Testing the harmonic approximation for a Morse-like well

(a) A particle on the line has H = −d²/dx² + V with V = 2e^(−3x) − 16e^(−2x) (ħ²/2m = 1). E₀ is its lowest energy. Let C be the estimate of E₀ from the harmonic approximation at the minimum of V. Prove or refute the claim E₀ ≥ C.
(b) As in (a), with V = 4e^(−3x) − 16e^(−2x).
(c) As in (a), with V = 9e^(−3x) − 16e^(−2x).

Bounds are rounded outwards (lower ones down, upper ones up), and in the proof C is rounded towards E₀. Gaps and percentages come from the rounded numbers as printed.

(a) Put y = e^(−x) > 0, so that y′ = −y and V = 2y³ − 16y².

V has its least value −4096/27 at y = 16/3, where its second derivative in x is 8192/9. So C = −4096/27 + (64/3) = −3520/27 > −130.38.

Take ψ = φ = y²⁰ e^(−4y), so that ψ′/φ = 4y − 20. Averaging over the normalized φ², ⟨yⁿ⁺¹⟩/⟨yⁿ⟩ = (n + 40)/8, so ⟨y⟩ = 5, ⟨y²⟩ = 205/8 and ⟨y³⟩ = 4305/32. Then
  kinetic = ⟨16y² − 160y + 400⟩ = 410 − 800 + 400 = 10
  potential = ⟨2y³ − 16y²⟩ = 4305/16 − 410 = −2255/16
and E₀ ≤ 10 − 2255/16 = −2095/16 < −130.93. That is less than C, so the claim is false.

A valid lower bound. For real W(x), integrating ‖ψ′ + Wψ‖² by parts gives H = A†A + U, with A = d/dx + W and U = V + W′ − W². As A†A ≥ 0, E₀ ≥ inf U, and a number lies under U if the difference can be written with no negative term. With W = by + a, U = 2y³ − (b² + 16)y² − (2ab + b)y − a², and inf U is largest near a = 11.8 and b = −2.31. For W = 11 − 2y,
  W′ = 2y and W² = 4y² − 44y + 121
  U = 2y³ − 20y² + 46y − 121
  U + 283/2 = 2y³ − 20y² + 46y + 41/2 = 2y(y − 26/5)² + (4/5)(y − 101/20)² + 49/500 ≥ 0
so E₀ ≥ −283/2 = −141.5.

So −141.50 ≤ E₀ ≤ −130.93, a gap of 51% of the zero-point energy (20.6). Numerically (uncertified) E₀ ≈ −131.094. On the same scale the lower bound misses it by 51%, and the upper by 0.80%. C ≈ −130.370 lies above the numerical E₀ by 3.5% of that scale.

(b) Put y = e^(−x) > 0, so that y′ = −y and V = 4y³ − 16y².

V has its least value −1024/27 at y = 8/3, where its second derivative in x is 2048/9. So C = −1024/27 + (32/3) = −736/27 > −27.26.

Take ψ = φ = y^(19/2) e^(−4y), so that ψ′/φ = 4y − 19/2. Averaging over the normalized φ², ⟨yⁿ⁺¹⟩/⟨yⁿ⟩ = (n + 19)/8, so ⟨y⟩ = 19/8, ⟨y²⟩ = 95/16 and ⟨y³⟩ = 1995/128. Then
  kinetic = ⟨16y² − 76y + 361/4⟩ = 95 − 361/2 + 361/4 = 19/4
  potential = ⟨4y³ − 16y²⟩ = 1995/32 − 95 = −1045/32
and E₀ ≤ 19/4 − 1045/32 = −893/32 < −27.90. That is less than C, so the claim is false.

A valid lower bound. With W = by + a, U = 4y³ − (b² + 16)y² − (2ab + b)y − a², and inf U is largest near a = 5.66 and b = −2.31. For W = 5 − 2y,
  W′ = 2y and W² = 4y² − 20y + 25
  U = 4y³ − 20y² + 22y − 25
  U + 131/4 = 4y³ − 20y² + 22y + 31/4 = 4y(y − 21/8)² + (y − 89/32)² + 15/1024 ≥ 0
so E₀ ≥ −131/4 = −32.75.

So −32.75 ≤ E₀ ≤ −27.90, a gap of 49% of the zero-point energy (9.94). Numerically (uncertified) E₀ ≈ −27.985. On the same scale the lower bound misses it by 48%, and the upper by 0.86%. C ≈ −27.259 lies above the numerical E₀ by 7.3% of that scale.

(c) Put y = e^(−x) > 0, so that y′ = −y and V = 9y³ − 16y².

V has its least value −16384/2187 at y = 32/27, where its second derivative in x is 32768/729. So C = −16384/2187 + (128/27) = −6016/2187 > −2.76.

Take ψ = φ = y³ e^(−7y/2), so that ψ′/φ = 7y/2 − 3. Averaging over the normalized φ², ⟨yⁿ⁺¹⟩/⟨yⁿ⟩ = (n + 6)/7, so ⟨y⟩ = 6/7, ⟨y²⟩ = 6/7 and ⟨y³⟩ = 48/49. Then
  kinetic = ⟨49y²/4 − 21y + 9⟩ = 21/2 − 18 + 9 = 3/2
  potential = ⟨9y³ − 16y²⟩ = 432/49 − 96/7 = −240/49
and E₀ ≤ 3/2 − 240/49 = −333/98 < −3.39. That is less than C, so the claim is false.

A valid lower bound. With W = by + a, U = 9y³ − (b² + 16)y² − (2ab + b)y − a², and inf U is largest near a = 2.24 and b = −2.31. For W = 2 − 2y,
  W′ = 2y and W² = 4y² − 8y + 4
  U = 9y³ − 20y² + 10y − 4
  U + 16/3 = 9y³ − 20y² + 10y + 4/3 = 9y(y − 7/6)² + (y − 9/8)² + 13/192 ≥ 0
so E₀ ≥ −16/3 > −5.34.

So −5.34 ≤ E₀ ≤ −3.39, a gap of 56% of the binding energy. Numerically (uncertified) E₀ ≈ −3.482. On the same scale the lower bound misses it by 53%, and the upper by 2.6%. C ≈ −2.751 lies above the numerical E₀ by 21% of that scale.